Weighted clusters for the spin-1/2 ring-exchange model on a modulated body-centred cubic lattice, J = (1, 0.6, 0.8), K = 0.05

Spins 1/2 sit on an infinite body-centred cubic lattice with a periodic pattern of couplings. Its 3D cell has two sites (A, B), and A(1,0,0) is A shifted by (1,0,0) cells. Each cell's eight bonds form three symmetry classes:
class 1, J₁ = 1: A–A(1,0,0), A–A(0,1,0) (making sheets)
class 2, J₂ = 0.6: A–B, A–B(0,0,−1), A–B(1,1,0), A–B(1,1,−1) (making sheets)
class 3, J₃ = 0.8: B–B(1,0,0), B–B(0,1,0) (making sheets)
H = Σ J Sᵢ·Sⱼ + K Σ R counts each bond once, with K = 0.05 and ħ = 1. Each cell has a term R on the rings A–A(0,1,0)–B(0,1,−1)–B(1,1,−1), A–A(0,1,0)–B(0,1,0)–B(1,1,0), A–A(1,0,0)–B(1,0,−1)–B(1,1,−1) and A–A(1,0,0)–B(1,0,0)–B(1,1,0). It is the cyclic permutation of the four spins plus its inverse. Bound the ground-state energy per site, e.

Bounds are rounded outwards (lower ones down, upper ones up). Unless stated otherwise, gaps and percentages come from the printed numbers.

Let c₁, c₂, c₃ be the means of ⟨S·S⟩ over each class and r that of ⟨R⟩ over the rings. Then e = c₁ + 1.2 c₂ + 0.8 c₃ + 0.1 r. One bond has S·S = −3/4, 1/4 at total spin 0, 1, with levels −0.75, 0.25 in class 1; −0.45, 0.15 in class 2; −0.6, 0.2 in class 3. R lies between −2 and 2. Term by term, e ≥ −0.75 − 2 × 0.45 − 0.6 − 2 × 0.1 = −2.4500.

Any state bounds e from above. These repeat a unit along the given cell vectors, perhaps with commuting or disjoint gates on top, so that interval arithmetic can evaluate them on the infinite lattice.
optimized unit | repeated by | e ≤
four unentangled spins | (1,1,0) (1,−1,0) (0,0,1) | −0.75 + 10⁻⁶
one 16-site cluster | (2,2,0) (1,−1,1) (1,−1,−1) | −0.8108
one 16-site cluster joined by four 4-site gates | (2,2,0) (1,−1,1) (1,−1,−1) | −0.8396

For Anderson's cluster bound, spread one cell's total couplings, 2 for c₁, 2.4 for c₂, 1.6 for c₃ and 0.2 for r, over the matching terms in a cluster, to make an operator W. Averaged over its symmetry copies, ⟨W⟩ = 2e in the ground state, so e ≥ λ/2 for its lowest eigenvalue λ. The weights can be tuned, and other terms added with weights that cancel over equivalent places, since neither changes that average. These are six of 50 clusters tried with tuned weights, each the best trade-off of bound and simplicity in its size range, except V, picked as a weaker contrast:
I, a square with two of its 20 neighbours: A, B, B(1,0,0), B(1,1,0), A(1,0,0), A(0,−1,0)
II, a class-2 bond with six of its 14 neighbours: A, B, A(−1,−1,0), B(1,1,0), A(−1,0,0), A(0,−1,0), B(1,0,0), B(0,1,0)
III, a class-2 bond with nine of its 14 neighbours: A, B, A(−1,−1,0), B(0,0,−1), B(1,1,0), A(−1,0,0), A(0,−1,0), B(1,0,0), B(0,1,0), A(1,0,0), A(0,1,0)
IV, a class-2 bond with eleven of its 14 neighbours: A, B, A(−1,−1,0), B(0,0,−1), B(1,1,0), A(−1,0,0), A(0,−1,0), B(1,0,0), B(0,1,0), A(1,0,0), A(0,1,0), B(−1,0,0), B(0,−1,0)
V, B with its eight neighbours and four further sites: B, A, A(0,0,1), A(−1,−1,0), A(−1,−1,1), B(1,0,0), B(−1,0,0), B(0,1,0), B(0,−1,0), A(−1,0,0), A(0,−1,0), A(−1,0,1), A(0,−1,1)
VI, a square with twelve of its 20 neighbours: A, B, A(−1,−1,0), A(−1,0,0), A(0,−1,0), B(0,0,−1), B(−1,0,0), B(0,1,0), B(1,0,0), B(0,−1,0), B(1,1,0), B(−1,−1,0), A(0,1,0), A(−2,−1,0), A(1,0,0), A(−1,−2,0)

The table has certified lower bounds on e, with the number of free weights in brackets. The gap is from a row's best bound to the best trial state's energy, relative to 0.8646, that state's depth below the infinite-temperature energy 0.025.
cluster | sites | bonds by class | equal weights | tuned weights | added pair terms | added four-site terms | gap | seconds
I | 6 | 2+4+2 | −1.1282 | −1.1268 (1) | −1.1223 (2) | none free | 33% | 0.1
II | 8 | 4+5+4 | −1.1666 | −1.1156 (5) | −1.1156 (7) | −1.1156 (16) | 32% | 0.2
III | 11 | 6+9+4 | −1.0346 | −1.0003 (10) | −0.9964 (19) | not run | 18% | 0.5
IV | 13 | 6+11+6 | −1.0292 | −0.9713 (13) | −0.9667 (29) | not run | 15% | 8
V | 13 | 8+12+4 | −1.0151 | −0.9978 (1) | −0.9951 (3) | −0.9945 (11) | 18% | 1
VI | 16 | 8+14+8 | −0.9937 | −0.9581 (7) | −0.9447 (18) | not run | 12% | 26
On VI, tuned weights close 23% of the gap from −0.9937 and added pair terms 8.7%.

Number the sites of VI from 1 to 16. Each row's terms share its weight evenly.
for | terms | equal weight | mean in a ground state of that W | tuned weight
c₁ | 1–4, 1–5, 3–4, 3–5 | 1 | −0.318 | 1.03
c₁ | 1–13, 1–15, 3–14, 3–16 | 1 | −0.341 | 0.97
c₂ | 1–2, 2–3 | 12/35 | −0.260 | 1.12
c₂ | 1–6, 3–6 | 12/35 | −0.297 | 0.46
c₂ | 1–11, 3–12 | 12/35 | −0.254 | 0.49
c₂ | 4–7, 4–8, 5–9, 5–10 | 24/35 | −0.329 | 0.19
c₂ | 7–14, 8–13, 9–15, 10–16 | 24/35 | −0.381 | 0.14
c₃ | 2–7, 2–8, 2–9, 2–10 | 0.8 | −0.317 | 1.4
c₃ | 7–12, 8–11, 9–11, 10–12 | 0.8 | −0.379 | 0.2
r | 3–4–7–2, 3–5–10–2, 4–1–2–8, 5–1–2–9 | 0.1 | −0.091 | 0.13
r | 1–13–8–11, 1–15–9–11, 14–3–12–7, 16–3–12–10 | 0.1 | 0.024 | 0.07
Equal weights let c₂ be −0.381 on 7–14 but −0.254 on the equivalent 1–11. Tuning gives these two terms the weights 0.035 and 0.25, and both means become −0.312 in a mixture of the tuned W's lowest states. For total Sᶻ = 0, 1, 2, 3, 4, W's lowest levels are −1.9161, −1.9161, −1.9161, −1.8286, −1.7004, and no other sector goes below the least of them. With these rounded weights, interval Cholesky factorization proves W ≥ −1.9161, so e ≥ −0.9581.

That optimum still tells apart operators that the lattice makes equivalent. Added terms equalize the sets (a), (b) and (c) in turn, each the best of up to four tried, using five of the eleven further free weights.
set | added terms | mean just before its turn | weight
(a) | S·S on 1–7, 1–10, 3–8, 3–9 | 0.227 | 0.09
(a) | S·S on 2–13, 2–14, 2–15, 2–16 | 0.214 | −0.63
(a) | S·S on 4–11, 4–12, 5–11, 5–12 | 0.238 | 0.28
(a) | S·S on 6–13, 6–14, 6–15, 6–16 | 0.243 | 0.26
(b) | S·S on 2–11, 2–12 | 0.220 | −0.44
(b) | S·S on 7–8, 9–10 | 0.239 | 0.44
(c) | S·S on 1–3 | 0.219 | −0.34
(c) | S·S on 4–13, 4–14, 5–15, 5–16 | 0.234 | 0.34
The eleven earlier weights are now 0.98, 1.02, 1.19, 0.46, 0.52, 0.18, 0.05, 1.53, 0.07, 0.14, 0.06. With this rounding, W ≥ −1.8930, so e ≥ −0.9465, a gain of 0.0116. With unrounded weights, the three steps bring 52%, 36% and 12% of the gain. The table's −0.9447 comes from a separate certificate, with all 18 free weights tuned to seven decimals.

The best lower bound is the table's entry for VI with added pair terms, whose certificate isn't printed. So −0.9447 ≤ e ≤ −0.8396, which is 0.0896 to 0.1947 below the unentangled state's −0.75. Diagonalizing 16 sites with periods (2,2,0) (1,−1,1) (1,−1,−1) gives an uncertified −0.9377.
uncertified mean | optimum of cluster VI | best trial state | difference × coefficient in e
c₁ | −0.3083 | −0.3107 | −0.0024
c₂ | −0.3138 | −0.2374 | 0.0917
c₃ | −0.3194 | −0.3069 | 0.0100
r | −0.0429 | 0.0159 | 0.0059
The last column adds up to 0.1052, which differs from cluster VI's gap of 0.1051 owing to rounding.

Retuning cluster IV, without added terms, at other values of K gives these bounds, beside its uncertified means:
K | e ≥ | c₁ | c₂ | c₃ | r
−0.55 | −1.8924 | −0.12 | −0.17 | −0.11 | 1.35
−0.35 | −1.3889 | −0.18 | −0.24 | −0.20 | 1.09
−0.15 | −1.0719 | −0.29 | −0.32 | −0.31 | 0.52
0.25 | −1.0957 | −0.24 | −0.26 | −0.25 | −0.68
0.45 | −1.4894 | −0.14 | −0.15 | −0.14 | −1.17
0.85 | −2.4930 | −0.09 | −0.11 | −0.09 | −1.29
Used as a trial state at another K, the original ground state has energy e + (2r)(K − 0.05), which can't be below that row's bound. Since e ≤ −0.8396, K = 0.25 gives r ≥ (−1.0957 + 0.8396)/0.4 ≥ −0.641 and K = −0.15 gives r ≤ (−1.0719 + 0.8396)/(−0.4) ≤ 0.581.